Stark shift of chloro(vinyl)silane at 30 kV/cm

Treat chloro(vinyl)silane (SMILES C=C[SiH2]Cl), with the dihedral Cl–Si–C–C near 120°, as a rigid rotor with principal axes a, b and c, ignoring nuclear spin and any torsion or inversion (whose tunnelling can average away a component of a real dipole). Its calculated dipole (B3LYP/def2-SVPD) is 2.09 D along the a axis, 0.35 D along the b axis and 0.1 D along the c axis. With no angular momentum about the field, a state is a function of the field's direction n = (x, y, z) in the frame (a, b, c). In GHz, with its rounded rotational constants, a coupling of 0.5034 per D·kV/cm and L = −i n×∇ on the unit sphere,

H = 11.6 L_x² + 2.12 L_y² + 1.94 L_z² − 31.6x − 5.3y − 1.5z.

Bound its lowest eigenvalue E, and how well 30 kV/cm orients the dipole. All claims are about this model, not about experiment.

Bounds, including derived ones and any figure marked "at least", are rounded outwards (lower ones down, upper ones up), and the field term's minimum is rounded down. Gaps and percentages come from the printed bounds.

The field term alone gives E ≥ −32.0765. To use the kinetic energy, take Barta's bound E ≥ min Hψ/ψ with ψ = exp(k·n). The linear part of this local energy is (4.06k_x − 31.6)x + (13.54k_y − 5.3)y + (13.72k_z − 1.5)z, and the rest is −11.6(n×k)_x² − 2.12(n×k)_y² − 1.94(n×k)_z². Cancelling the linear part, with k ≈ (7.78, 0.391, 0.109), proves E ≥ −131, worse than before. The better choice k = (2.44, 0.23, 0.066) has

Hψ/ψ ≈ −21.6936x − 2.1858y − 0.5945z − 0.1119x² + 2.1775xy + 0.6828xz − 11.6005y² + 0.3522yz − 13.2353z².

Add 13.263(x² + y² + z² − 1), which is zero, and complete the squares:

13.15(x + 0.08279y + 0.02596z − 0.8248)² + 1.572(y + 0.09401z − 0.124)² + 0.004967(z + 0.5377)² − 22.2348.

Done in exact fractions, this gives E ≥ −22.235.

From above, k = (2.76, 0.25, 0.07) has |⟨n⟩| = coth 2|k| − 1/(2|k|) = 0.8196673, with |k| = 2.772183, and energy (0.8196673/2.772183)(2.03·2.76² + 6.77·0.25² + 6.86·0.07² − 31.6·2.76 − 5.3·0.25 − 1.5·0.07). Hence E ≤ −21.503.

For a convergent ladder, keep the spherical harmonics up to J, and within the rest replace the field term by its minimum, about −32.0765. That lowers H and leaves only shell J + 1 coupled; higher shells lie above 1.94(J + 2)(J + 3) − 32.0765. At J = 0 the coupled levels solve E = −31.6²/[3(−28.02 − E)] − 5.3²/[3(−18.54 − E)] − 1.5²/[3(−18.36 − E)], and the bound is the least of all these.

J | lower | Ritz (upper) | gap/|E| | time
0 | −38 | 0 | 176% | 6 ms
1 | −32 | −16 | 74% | 5 ms
2 | −23.8 | −20.6 | 15% | 5 ms
3 | −21.65 | −21.43 | 1.0% | 6 ms
4 | −21.5343 | −21.5255 | 0.041% | 6 ms
5 | −21.53098 | −21.53074 | 0.0011% | 8 ms
6 | −21.530909 | −21.530904 | 2.3×10⁻⁵% | 8 ms
7 | −21.530908 | −21.530907 | 4.6×10⁻⁶% | 10 ms

So the exponentials miss E by 3.3% from below and 0.13% from above, and the ladder passes them at J = 3 and J = 4. Second-order perturbation theory, −(31.6²/4.06 + 5.3²/13.54 + 1.5²/13.72)/3 = −82.7, is too low by at least 61. Harmonic libration about the field, with quanta 11.18 and 12.39, gives half their sum less 32.0765, or −20.29, too high by at least 1.2. Taken alone, the dipole along a gives [−21.316, −21.315], the dipole along b gives [−0.67120, −0.67119] and the dipole along c gives [−0.054532, −0.054531]; their sum is too low by at least 0.50.

E is concave in the field, and its slope against the relative field is −√(31.6² + 5.3² + 1.5²)⟨cos⟩, for the angle between dipole and field. At 29.7 and 30.3 kV/cm it is at least −21.26897 and −21.79314, against at most −21.5309 midway. So (−21.26897 + 21.5309)/0.01 ≤ √(31.6² + 5.3² + 1.5²)⟨cos⟩ ≤ (−21.5309 + 21.79314)/0.01, and for chloro(vinyl)silane ⟨cos⟩ lies in [0.81657, 0.81755]. The last Ritz state has ⟨n⟩ = (0.816, 0.075, 0.021), uncertified, for a dipole along (0.985, 0.165, 0.047). The next eigenvalue of this H, 4.06 above E without a field, lies in [−2.746763, −2.746758] by the last row's matrices, which is 18.7841 to 18.7842 above it.

Gaps and ratios use the printed bounds unless stated. Intermediate decimals and uncertified values are each rounded from full precision. The comparisons with E use the table's best bounds, which are tighter than the worked exponentials'.